Ground state of 4 logarithmic charges on the interval (−1, 3) beside 3 fixed charges

4 classical unit charges move on the interval (−1, 3), with the pair energy −ln|x − x′|. Each also has the energy U(x) = −(3/2) ln|x + 1| − (1/2) ln|x| − ln|x − 3|, from a charge 3/2 fixed at −1, a charge 1/2 fixed at 0 and a charge 1 fixed at 3. Find the lowest energy E₀, and how many charges lie on each side of 0.

Bounds, including the cost of any other n, are rounded outwards (lower ones down, upper ones up). Gaps come from the printed bounds.

With the order fixed, and the number n of charges left of 0, every term is convex, so the energy lies above its tangent plane and a stationary point is that sector's minimum. Following Stieltjes, let y = Π(x − x_i). The force on x_i from the other mobile charges is y″/(2y′), and must equal U′ = −(3/2)/(x + 1) − (1/2)/x − 1/(x − 3). So (x³ − 2x² − 3x)y″ + (6x² − 9x − 3)y′ vanishes at all 4 zeros of y, and is a multiple of y. The leading power fixes the factor as 36x + λ, with λ still free.

Moving 36xy to the left leaves a tridiagonal eigenvalue problem for λ:
1 ↦ −36x
x ↦ −30x² − 9x − 3
x² ↦ −22x³ − 22x² − 12x
x³ ↦ −12x⁴ − 39x³ − 27x²
x⁴ ↦ −60x⁴ − 48x³
The leading minors of λ minus this matrix, by the three-term recursion, are
λ
λ² + 9λ − 108
λ³ + 31λ² − 270λ − 2376
λ⁴ + 70λ³ + 345λ² − 18252λ − 28512
λ⁵ + 130λ⁴ + 3969λ³ − 15408λ² − 968112λ − 342144

The last has 5 real roots. Each gives a y with a different n, as isolating its zeros in interval arithmetic shows, so every sector is covered. Σx and E use the unrounded zeros.
λ | Σx | zeros | n | E, at least
−79.645 | −1.637 | −0.805, −0.531, −0.25, −0.051 | 4 | 7.5955
−45.458 | 1.212 | −0.735, −0.385, −0.086, 2.418 | 3 | −1.1012
−18.73 | 3.439 | −0.628, −0.177, 1.665, 2.58 | 2 | −5.8397
−0.356 | 4.97 | −0.469, 0.905, 1.889, 2.645 | 1 | −7.547041
14.188 | 6.182 | 0.334, 1.152, 2.013, 2.684 | 0 | −7.0375
Each sector attains its E, so −7.547041 ≤ E₀ ≤ −7.547040, with n = 1. Any other n costs at least 0.50 more. For n = 1, y ≈ x⁴ − 4.970x³ + 6.549x² − 0.2516x − 2.123.

Cluster bounds, for comparison. Averaging over all subsets of m charges, E is 12/(m(m − 1)) times the mean energy of a subset in the weaker field tU, with t = (m − 1)/3. The same equation gives a subset's minimum. The last column is the gap per pair, relative to the unit coupling.
m | t | best positions | minimum | factor | lower bound | gap
2 | 1/3 | 0.536, 2.53 | −1.63507 | 6 | −9.811 | 38%
3 | 2/3 | −0.45, 1.354, 2.573 | −4.16635 | 2 | −8.333 | 13%